An infinite doubly bridged ribbon of GeS₂, with a cell of 6.2 bohr and model ions

The chain runs along x with period a = 6.2 bohr, and each cell holds Ge at (0, 0, 0) and S at ±(1/2, 3, 0), given as (x/a, y, z) with y and z in bohr. The atoms are clamped model ions, with Z = 4, r_c = 0.95 for Ge, and Z = 6, r_c = 0.8 for S. They repel as point charges, and attract an electron by −Z[erf(2r/r_c + 2) + erf(2r/r_c − 2)]/2r. Electrons, N = 16 per cell, move in all of three-dimensional space with kinetic energy p²/2 and repulsion 1/r (atomic units). Bound the ground-state energy per cell, e, in the limit of long periodic supercells.

Bounds are rounded outwards (lower ones down, upper ones up). Gaps and percentages come from the printed numbers.

From below. Replace the repulsion by erf(r/s)/r with s = 1.5, which is smaller and has a positive Fourier transform. Its energy then lies above its tangent at any reference charge (Onsager). Neutralize each ion by Gaussian clouds ∝ exp(−r²/w²), with the charges Ge 4 (w = 2.2); S 6 (w = 1.7). The electrons become independent, and a cloud of charge q adds q erf(r/√(w² + s²))/r to its ion's potential, which makes it short-ranged:

r | 0.4 | 0.9 | 2 | 3 | 4
Ge | 1.2 | −0.33 | −0.57 | −0.15 | −0.034
S | 1.8 | −1.4 | −0.64 | −0.12 | −0.019

The constants per cell are −N/(s√π) = −6.018 for the electrons' self-energy, −16.949 for the clouds', and 1.258 from the leftover repulsions Σqq′ erfc(d/√(w² + w′² + s²))/d between sites at distance d. They come from these pairs, at unrounded d:

pair | d | number per cell | energy
Ge–S | 4.314 | 4 | 1.190
S–S | 6.000 | 1 | 0.016
Ge–Ge | 6.200 | 1 | 0.029
S–S | 6.200 | 2 | 0.023
others | – | – | 0.0003

Neumann walls can only lower the levels, so cut space at a centred tube of cross-section 16 × 11. Outside it the potential exceeds −0.0039, so nothing there lies below the Fermi level, −0.150. Each screened ion's potential is negative from the walls on, so adding its mirror images lowers the potential inside and makes it periodic. Those bands are certified with 4193 cosine and plane waves, where a Schur complement for the others costs 0.0063, and on 18 k-points, where concavity in k costs 0.0063. With both allowances they sum to at least −5.885, and the occupied ones, with all but the farthest waves' part of that complement, are:

band | parity | near k = 0 | sampled range | electrons | energy
1 | even in y, even in z | −0.746 | −0.746 to −0.708 | 2 | −1.457
2 | odd in y, even in z | −0.702 | −0.702 to −0.676 | 2 | −1.379
3 | even in y, even in z | −0.383 | −0.460 to −0.383 | 2 | −0.830
4 | odd in y, even in z | −0.206 | −0.334 to −0.206 | 2 | −0.538
5 | even in y, even in z | −0.228 | −0.305 to −0.228 | 2 | −0.566
6 | even in y, odd in z | −0.235 | −0.235 to −0.180 | 2 | −0.421
7 | odd in y, even in z | −0.166 | −0.188 to −0.166 | 2 | −0.353
8 | odd in y, odd in z | −0.182 | −0.182 to −0.150 | 2 | −0.334
The energies total −5.878. Concavity, the farthest waves and rounding take off another 0.007.

From above. Take Bloch orbitals that vanish on the walls (3721 waves, periodic parts frozen around each of 6 k-points). Confining the electric field to the tube can only raise its energy (Thomson), which bounds the electrostatics by an Ewald sum over mirror images, whose cores only repel. The freezing damps exchange at separation r by no more than a factor 1 − (r/20)², and what lies beyond is negative and dropped.

trial state | kinetic | ions and Hartree ≤ | exchange ≤ | e ≤ | time
unpolarized | 8.139 | −26.224 | −4.799 | −22.88 | 4 s

The lower bound depends on the clouds as follows, each with its own s. The sums list the three constants in the order above, and gaps are relative to the trial state's exchange energy.

clouds | s | constants + bands | e ≥ | gap to −22.88, over 4.799 | time
points (w = 0) | 2.3 | −3.925 − 21.586 + 0.181 − 5.359 | −30.69 | 163% | 4 s
Ge 4 (w = 2.2); S 6 (w = 1.7) | 1.5 | −6.018 − 16.949 + 1.258 − 5.885 | −27.60 | 98% | 4 s

At fixed clouds, s trades two losses, measured here in the best trial state: the dropped repulsion erfc(r/s)/r, mirror images included, and the energy of the density's fluctuations about its mean.

s | dropped repulsion | fluctuations | constants + bands | e ≥
0.68 | 0.423 | 8.84 | −13.275 − 19.093 + 0.760 − 1.578 | −33.19
1 | 0.926 | 4.92 | −9.027 − 18.363 + 0.901 − 2.577 | −29.07
1.5 | 2.09 | 2.45 | −6.018 − 16.949 + 1.258 − 5.885 | −27.60
1.9 | 3.30 | 1.57 | −4.751 − 15.733 + 1.684 − 9.365 | −28.17
2.2 | 4.33 | 1.18 | −4.103 − 14.834 + 2.094 − 12.199 | −29.05

The walls can also be moved in. The spreads are the electrons' uncertified rms y and z.

tube | potential outside ≥ | e ≥ (Neumann) | spread | e ≤ (Dirichlet) | spread
12 × 7 | −0.18 | −27.94 | some at the floor | −22.38 | 2.84, 1.17
14 × 9 | −0.029 | −27.64 | 2.94, 1.28 | −22.80 | 2.90, 1.27
16 × 11 | −0.0039 | −27.60 | 2.91, 1.26 | −22.88 | 2.93, 1.31

So −27.60 ≤ e ≤ −22.88, a gap of 0.295 per electron. Per cell it is 98% of the trial exchange energy and 21% of the upper bound's size. Narrowing the tube to 12 × 7 costs 0.34 below and 0.50 above, and there the proved floor outside, which is not sharp, limits the Fermi level. At s = 1.5 the two losses make up 44.3% and 51.9% of the gap, and the band sum's allowances 0.3%, which leaves 3.5% for the rest.